Where are the electrons of At¹⁹⁺?

The astatine ion At¹⁹⁺ has 66 electrons and a fixed nucleus, with H = Σᵢ(−½∇ᵢ² − 85/rᵢ) + W (continuum, nonrelativistic, atomic units), where W sums 1/rᵢⱼ over 2145 pairs. Let n count the electrons within R of the nucleus. Bound ⟨n⟩ in an exact ground state, of energy E, for R = 0.024, 0.082, 0.22, 0.41 and 1.1 bohr.

Bounds are rounded outwards (lower ones down, upper ones up). The gap and percentages come from the printed numbers.

The Hartree–Fock determinant [Kr] 4d¹⁰ 4f¹⁴ 5s² 5p⁴ ³P gives E ≤ −21138. So for any number t, a lower bound L on H + tn gives, in the ground state, t⟨n⟩ ≥ L − E ≥ L + 21138. Smearing the 66 electrons to Gaussians of width s lowers their repulsion, and their difference from a screening charge (charges q shaped like exp(−r²/a²)) has a positive Coulomb energy. Dropping that square gives Onsager's inequality W ≥ Σᵢu(rᵢ) − D, with u(r) = maxₛ[Σq erf(r/√(a² + s²))/r − 1/(√(2π)s)] and D = ΣΣqq′/√(π(a² + a′²)). That leaves independent electrons, whose lowest levels we add up. At t = 0, (q, a) = (3.2, 0.023), (12.4, 0.081), (25.7, 0.23), (24.2, 0.48) gives D ≤ 7171.11 (the unrounded sum of self-energies near 178, 757, 1146, 487 and cross terms near 532, 401, 182, 1475, 696, 1319). At a few radii, with one term for each Gaussian and the smeared electron's self-energy last, adding the terms as rounded:

r | best s | u(r) | screened charge 85 − ru
0.01 | 0.013 | 130 + 170 + 126 + 57 − 31 = 452 | 80.5
0.03 | 0.017 | 92 + 162 + 125 + 57 − 23 = 413 | 72.6
0.1 | 0.037 | 32.0 + 110.1 + 117.2 + 55.9 − 10.8 = 304.4 | 54.6
0.3 | 0.087 | 10.7 + 41.3 + 78.4 + 49.7 − 4.6 = 175.5 | 32.4
1 | 0.35 | 3.20 + 12.40 + 25.68 + 23.78 − 1.14 = 63.92 | 21.1

Lower bounds on the filled levels of −½∇² − 85/r + u are 1s² −3175.61, 2s² −559.24, 2p⁶ −541.86, 3s² −150.06, 3p⁶ −141.35, 3d¹⁰ −124.63, 4s² −47.99, 4p⁶ −43.98, 4d¹⁰ −36.40, 4f¹⁴ −25.97, 5s² −20.66, 5p⁴ −19.03, so E ≥ −14320.26 − 7171.11 ≥ −21492. That gap, 354 or 1.7% of the upper bound's size, gets divided by t, so t can't be small, while a large t distorts the atom.

The term tn is a barrier of radius R for t > 0, which bounds the count from below, and a well for t < 0, which bounds it from above. The screening is refitted each time. The table has the best t tried from a round series, and, if that gives information, a smaller and a larger one.

R | t | L | count
0.024 | 700 | −20129 | ≥ 1.4
0.024 | 1500 | −18734 | ≥ 1.6
0.024 | 3000 | −16677 | ≥ 1.4
0.024 | −700 | −23000 | ≤ 2.7
0.024 | −1500 | −24942 | ≤ 2.6
0.024 | −3000 | −29494 | ≤ 2.8
0.082 | 150 | −20045 | ≥ 7.2
0.082 | 300 | −18744 | ≥ 7.9
0.082 | 700 | −16207 | ≥ 7.0
0.082 | −150 | −23098 | ≤ 13.1
0.082 | −300 | −24899 | ≤ 12.6
0.082 | −700 | −30795 | ≤ 13.8
0.22 | 50 | −20134 | ≥ 20.0
0.22 | 100 | −18899 | ≥ 22.3
0.22 | 200 | −17009 | ≥ 20.6
0.22 | −50 | −22986 | ≤ 37.0
0.22 | −100 | −24673 | ≤ 35.4
0.22 | −200 | −28622 | ≤ 37.5
0.41 | 20 | −20605 | ≥ 26.6
0.41 | 50 | −19491 | ≥ 32.9
0.41 | 100 | −17930 | ≥ 32.0
0.41 | −30 | −23014 | ≤ 62.6
0.41 | −70 | −25232 | ≤ 58.5
0.41 | −150 | −30226 | ≤ 60.6
1.1 | 15 | −20541 | ≥ 39.8
1.1 | 30 | −19680 | ≥ 48.6
1.1 | 70 | −17898 | ≥ 46.2
1.1 | −700 | −67676 | ≤ 66.5 (no information)

For the barrier of height 50 and radius 0.41, (q, a) = (4.1, 0.027), (17.2, 0.1), (13.4, 0.35), (30.9, 0.58) gives D ≤ 5904.17 and, per electron, the lower bounds 1s² −3163.02, 2s² −543.19, 2p⁶ −526.12, 3s² −128.63, 3p⁶ −120.41, 3d¹⁰ −104.95, 4s² −40.91, 4p⁶ −37.12, 4d¹⁰ −29.89, 4f¹⁴ −19.98, 5s² −18.53, 5p⁴ −16.93, so H + tn ≥ −13586.30 − 5904.17 ≥ −19491. Hence ⟨n⟩ ≥ (−19491 + 21138)/50 ≥ 32.9. Keeping the screening of t = 0 would give only 29.6.

For the well of depth 70 and radius 0.41, (q, a) = (2.7, 0.021), (11.5, 0.073), (43.8, 0.24), (7.6, 0.49) gives D ≤ 8312.74 and, per electron, the lower bounds 1s² −3214.96, 2s² −600.91, 2p⁶ −583.02, 3s² −197.98, 3p⁶ −188.75, 3d¹⁰ −170.69, 4s² −86.22, 4p⁶ −82.75, 4d¹⁰ −76.74, 4f¹⁴ −70.20, 5s² −23.50, 5g⁴ −21.84, so H + tn ≥ −16918.72 − 8312.74 ≥ −25232. Hence ⟨n⟩ ≤ (−25232 + 21138)/(−70) ≤ 58.5. Keeping the screening of t = 0 would give only 60.3.

Taking the best rows, and that the count lies between 0 and 66:

R | subshells with ⟨r⟩ < R | determinant's count | certified count | enclosed charge 85 − ⟨n⟩
0.024 | 1s | 2.0 | 1.6 to 2.6 | 82.4 to 83.4
0.082 | 1s 2s 2p | 10.0 | 7.9 to 12.6 | 72.4 to 77.1
0.22 | 1s 2s 2p 3s 3p 3d | 28.0 | 22.3 to 35.4 | 49.6 to 62.7
0.41 | 1s 2s 2p 3s 3p 3d 4s 4p 4d 4f | 46.4 | 32.9 to 58.5 | 26.5 to 52.1
1.1 | 1s 2s 2p 3s 3p 3d 4s 4p 4d 4f 5s 5p | 65.1 | 48.6 to 66.0 | 19.0 to 36.4

The intervals span 50%, 47%, 47%, 55% and 27% of the determinant's counts. On average at most 17.4 electrons lie beyond 1.1 bohr.